An exciton moving across a magnetic field

An electron and a hole with mass ratio m_h/m_e = 1 have pseudomomentum K = 0.8 across a field B = 0.2, which puts their guiding centres K/B = 4 apart. In units with reduced mass and Coulomb coupling 1, their relative motion has H = ½p² + 0.005(x − 4)² + 0.005y² − 1/r. Enclose E, the lowest level with odd parity under y → −y and odd parity under z → −z, in the 3D continuum.

Bounds, including intermediate ones, are rounded outwards (lower ones down, upper ones up), and each ε up to which W ≥ 0 is proved is rounded down. Gaps and percentages come from the printed numbers.

Expanded, H = H₀ − 1/r with H₀ = ½p² + 0.005ρ² − 0.04x + 0.08, where ρ² = x² + y². Its normal modes have Ω = 0.1 along x; Ω = 0.1 along y, with one quantum of 0.1 for the odd parity, and motion along z is free. So its spectrum in the sector starts at E₀ = 0.2.

Dropping the harmonic terms leaves the Coulomb level n = 3, so E ≥ −1/18. Giving 0.295p² to the attraction puts its level n = 3 at −(1/18)/0.59. Then H₀ − 0.295p² starts at 0.2·√0.41 ≥ 0.1280. Together, E ≥ 0.0338. From above, the trial function r² e^(−λr) with nℓ, abs(m) = 3d, 1 has ⟨H⟩ = 0.5λ² − (1/3)λ + 0.08 + 0.04/λ², and λ = 0.64 gives E ≤ 0.1692.

To prove E ≥ ε, show that H − ε has no negative eigenvalue. For a share t of the kinetic energy, write H − ε = [t(p² + λ²)/2 − 1/r] + W. The bracket is diagonal in the Sturmians, which are Coulomb functions with the common exponent λ and ⟨1/r⟩ = 1. Its entries are tλn − 1, with n = radial nodes + ℓ + 1, so only the first few are negative. If W ≥ 0, then W ≥ WP(PWP)⁻¹PW for any projector P (Aronszajn), and with P on a few Sturmians that leaves a finite matrix. For one function φ, with w = ⟨s, Wφ⟩ on each Sturmian s, the determinant changes sign, so that one negative eigenvalue is lifted, if ⟨φ, Wφ⟩ + Σw²/(tλn − 1) < 0. Sturmians left out of a table have w = 0.

Take t = 0.4, λ = 0.7 and ε = 0.056. Then H₀ − 0.2p² starts at 0.2·√0.6 ≥ 0.15491. That is at least ε + tλ²/2 = 0.154, so W ≥ 0. For the single Sturmian φ with nℓ, abs(m) = 3d, 1,
  Wφ = [1.26/r − 0.221 + 0.005ρ² − 0.04x]φ.
The table has each operator's element between s and φ at λ = 1. By scaling, w is their sum with the weights −0.221/0.7 ≈ −0.31571, 0.005/0.7³ ≈ 0.014577 and −0.04/0.7² ≈ −0.081633, plus 1.26 for s = φ.
s (nℓ, abs(m)) | overlap | ρ² | x | w | tλn − 1 | w²/(tλn − 1)
3d, 1 | 3 | 24 | 0 | 0.6627 | −0.16 | −2.745
4d, 1 | −√6/2 | −12√6 | 0 | −0.04181 | 0.12 | 0.01457
4f, 2 | 0 | 0 | −2√6 | 0.3999 | 0.12 | 1.333
5d, 1 | 0 | 24√21/7 | 0 | 0.2290 | 0.4 | 0.1311
5f, 2 | 0 | 0 | √3 | −0.1414 | 0.4 | 0.04998
5g, 1 | 0 | −30√14/7 | 0 | −0.2338 | 0.4 | 0.1367
6d, 1 | 0 | −6√14/7 | 0 | −0.04675 | 0.68 | 0.0032
6g, 1 | 0 | 6√35/7 | 0 | 0.07392 | 0.68 | 0.008036
The last column and ⟨φ, Wφ⟩ = 0.6627 add up to −0.41 < 0. That lifts the bracket's only negative entry, so E ≥ 0.056.

A mixture φ = Σ c·s does better, at t = 0.43, λ = 0.6 and ε = 0.07. Then H₀ − 0.215p² starts at 0.2·√0.57 ≥ 0.15099. That covers ε + tλ²/2 = 0.1474. With ⟨X⟩ for ⟨s, Xφ⟩ at λ = 0.6,
  w = ⟨s, Wφ⟩ = 0.342·n·c − 0.17⟨1⟩ + 0.005⟨ρ²⟩ − 0.04⟨x⟩.
s (nℓ, abs(m)) | c | ⟨1⟩ | ⟨ρ²⟩ | ⟨x⟩ | w | tλn − 1 | w²/(tλn − 1)
3d, 1 | 20 | 95.92 | 1950 | 68.04 | 11.24 | −0.226 | −559.0
4d, 1 | 2 | −27.4915 | −2054.99 | −83.3333 | 0.4679 | 0.032 | 6.842
4f, 2 | −5 | −33.333 | −1388.9 | −238.83 | 1.435 | 0.032 | 64.35
5d, 1 | 0 | −6.236 | 742.1 | 44.54 | 2.989 | 0.29 | 30.81
5f, 2 | 0 | 11.79 | 1473 | 49.08 | 3.398 | 0.29 | 39.82
5g, 3 | 0 | 0 | 0 | 120.3 | −4.812 | 0.29 | 79.85
5g, 1 | 0 | 0 | −1181.7 | −45.462 | −4.090 | 0.29 | 57.68
6d, 1 | 0 | 0 | 66.74 | −9.092 | 0.6974 | 0.548 | 0.89
6f, 2 | 0 | 0 | −694.4 | 16.67 | −4.139 | 0.548 | 31.26
6g, 3 | 0 | 0 | 0 | −38.04 | 1.522 | 0.548 | 4.227
6g, 1 | 0 | 0 | 162.83 | 14.376 | 0.2391 | 0.548 | 0.10
6h, 2 | 0 | 0 | 621.1 | 0 | 3.106 | 0.548 | 17.60
7d, 1 | 0 | 0 | −72.74 | 0 | −0.3637 | 0.806 | 0.16
7f, 2 | 0 | 0 | 126.8 | 0 | 0.6340 | 0.806 | 0.50
7g, 1 | 0 | 0 | 89.91 | 0 | 0.4496 | 0.806 | 0.25
7h, 2 | 0 | 0 | −179.3 | 0 | −0.8965 | 0.806 | 1.0
Here Σ cw = 218.6 and the last column sums to −223.7. Their total is negative, so E ≥ 0.07.

Now P takes all Sturmians with n ≤ N. The upper bound is Rayleigh–Ritz's in the same shells, with its own λ, and both are checked in interval arithmetic.
N | functions | λ | t | lower | upper | gap/binding | seconds, given λ
3 | 1 | 0.7 | 0.4 | 0.056 | 0.170 | 1.1 | 0.03
4 | 3 | 0.65 | 0.39 | 0.071 | 0.122 | 0.47 | 0.02
5 | 7 | 0.65 | 0.37 | 0.080 | 0.106 | 0.24 | 0.03
7 | 22 | 0.8 | 0.26 | 0.0880 | 0.0943 | 0.058 | 0.03
9 | 50 | 0.8 | 0.255 | 0.09068 | 0.09211 | 0.013 | 0.08
12 | 125 | 1 | 0.179 | 0.09146 | 0.091621 | 0.0015 | 0.3
16 | 308 | 1 | 0.179 | 0.0915630 | 0.0915703 | 6.7e-5 | 1
19 | 525 | 1 | 0.179 | 0.09156753 | 0.09156833 | 7.4e-6 | 4
The binding energy obeys 0.10843167 ≤ E₀ − E ≤ 0.10843247, and relative gaps use its lower end. The earlier lower bounds fall short of the best upper one by 136% (free atom), 53% (shared kinetic energy), 33% (one-function projection) and 20% (mixture).

Keeping only the lowest angular momenta, at N = 16 and the same λ, with t searched afresh:
max ℓ | its weight in ψ at N = 19 (uncertified) | lower | upper
2 | 0.5746 | 0.042 | 0.161
3 | 0.2698 | 0.066 | 0.116
4 | 0.0930 | 0.080 | 0.102
5 | 0.0408 | 0.0861 | 0.0959
6 | 0.0130 | 0.0890 | 0.0936

At N = 16 and λ = 1, a small t leaves more Sturmians with tλn < 1, and a large t makes W ≥ 0 fail sooner:
t | 1/(tλ) | W ≥ 0 is proved up to ε = | lower
0.02 | 50.0 | 0.1879 | none found
0.04 | 25.0 | 0.1759 | none found
0.1 | 10.0 | 0.1397 | 0.091539
0.179 | 5.59 | 0.0917 | 0.0915630
0.35 | 2.86 | −0.0138 | −0.014

The best Ritz function's moments (uncertified), with the first trial's in brackets, are ⟨1/r⟩ ≈ 0.153 (0.213), ⟨x²⟩ ≈ 14.0 (4.88), ⟨y²⟩ ≈ 13.0 (14.6), ⟨z²⟩ ≈ 33.0 (14.6) and ⟨x⟩ ≈ 3.03 (0).

Other levels, bounded the same way:
sector | level | lower | upper | level − E ≥ | ≤
even in y, even in z | 1 | −0.41351 | −0.41346 | −0.50508 | −0.50502
even in y, odd in z | 1 | −0.04167 | −0.04166 | −0.13324 | −0.13322
odd in y, even in z | 1 | −0.00032 | −0.00031 | −0.09189 | −0.09187

Varying K/B, which leaves E₀ the same:
K/B | binding at least | at most
0.4 | 0.13151 | 0.13152
2.4 | 0.12243 | 0.12244
4 | 0.10843 | 0.10844
5.2 | 0.09669 | 0.09672